Bottom of the lowest band, from local energies, in a centred rectangular lattice with plane group cm

A particle in the infinite continuum has H = −∇² + V, where

V = −4 C₁ + 2.5 C₂
C₁ = cos x sin y
C₂ = sin 2y

The coordinates are the phases bᵢ·r of the conventional cell's reciprocal basis, so ∇² = ∂x² + 2∂y², with energies in units of ħ²b₁²/2m. Reciprocal vectors G = (h, j) have integer entries with h + j even, and |G|² = h² + 2j². Bound the least energy E₀, which is measured from V's mean.

Bounds are rounded outwards (lower ones down, upper ones up). Percentages come from the printed numbers.

Term by term V ≥ −(4×1 + 2.5×1) = −6.5, and subdividing the cell proves V ≥ v = −5.64. To improve on E₀ ≥ −5.64, write H = (∇ + ∇S)†·(∇ + ∇S) + ε, with S real and periodic. Here ε = V + ∇²S − |∇S|² is the local energy of exp(−S). The first term is nonnegative and annihilates exp(−S), so min ε ≤ E₀ ≤ max ε (Barta).

Build S from C₁ and C₂. Each symmetrized wave C below has −∇²C = tC, so its coefficient in ∇Cᵢ·∇Cⱼ is that in CᵢCⱼ times (tᵢ + tⱼ − t)/2.

wave | t | size at most
C₁ | 3 | 1
C₂ | 8 | 1
C₃ = cos x cos y | 3 | 1
C₄ = cos 2x | 4 | 1
C₅ = cos 2y | 8 | 1
C₆ = cos 2x cos 2y | 12 | 1
C₇ = cos x cos 3y | 19 | 1
C₈ = cos 4y | 32 | 1

C₁² = 1/4 + (1/4) C₄ − (1/4) C₅ − (1/4) C₆, so |∇C₁|² = 3/4 + (1/4) C₄ + (1/4) C₅ + (3/4) C₆
C₁C₂ = (1/2) C₃ − (1/2) C₇, so ∇C₁·∇C₂ = 2 C₃ + 2 C₇
C₂² = 1/2 − (1/2) C₈, so |∇C₂|² = 4 + 4 C₈

For S = s₁C₁ + s₂C₂, ε has mean −0.75 s₁² − 4 s₂², and its terms include C₁ times −4 − 3 s₁ and C₂ times 2.5 − 8 s₂.

The coefficients −4/3 and 0.3125 would make ∇²S cancel V. Tuned for a term-by-term estimate, S = −0.13 C₁ + 0.31 C₂ gives
ε = −0.397075 − 3.61 C₁ + 0.02 C₂ + 0.1612 C₃ − 0.004225 C₄ − 0.004225 C₅ − 0.012675 C₆ + 0.1612 C₇ − 0.3844 C₈.
The waves add up to at most 4.358 in size, so E₀ ≥ −4.76.

Tuned for the true minimum, S = −0.56 C₁ + 0.23 C₂ gives
ε = −0.4468 − 2.32 C₁ + 0.66 C₂ + 0.5152 C₃ − 0.0784 C₄ − 0.0784 C₅ − 0.2352 C₆ + 0.5152 C₇ − 0.2116 C₈.
At (0, π/2), ε ≈ −2.74, and subdivision proves −2.78 ≤ ε ≤ 2.7 everywhere.

Since min ε is concave in S, it can be maximized numerically, and then proved by subdivision. The listed waves join S in order of their terms' sizes in the last ε above. The shortfall is measured from the upper end of −1.6153 ≤ E₀ ≤ −1.6152, which Ritz's method and a Schur complement give in 463 fully symmetric functions (the ground state is positive, so it has that symmetry).

waves in S | rounded coefficients of C₁, C₂ | E₀ ≥ | relative shortfall | time
C₁ and C₂ | −0.56, 0.23 | −2.77 | 71% | 32 ms
+ C₃, C₇ | −0.92, 0.19 | −2.07 | 28% | 26 ms
+ C₄, C₅, C₆, C₈ | −0.87, 0.23 | −1.94 | 20% | 36 ms
+ 8 more from the previous row's ε | −0.88, 0.27 | −1.79 | 11% | 81 ms
+ 16 more from the previous row's ε | −0.94, 0.28 | −1.703 | 5.4% | 0.4 s

Add one wave to C₁ and C₂ and optimize again. C₃ with a rounded coefficient of 0.32 gives E₀ ≥ −2.17 (removing 52% of the shortfall), C₄ with −0.11 gives −2.43 (29%), C₅ with −0.085 gives −2.56 (18%), C₆ with −0.064 gives −2.61 (14%), C₇ with 0.033 gives −2.57 (17%) and C₈ with −0.0086 gives −2.69 (6.9%).

Second-order perturbation theory gives −4²×(1/4)/3 − 2.5²×(1/2)/8 ≈ −1.724, which is provably too low, by about 6.7% of |E₀|.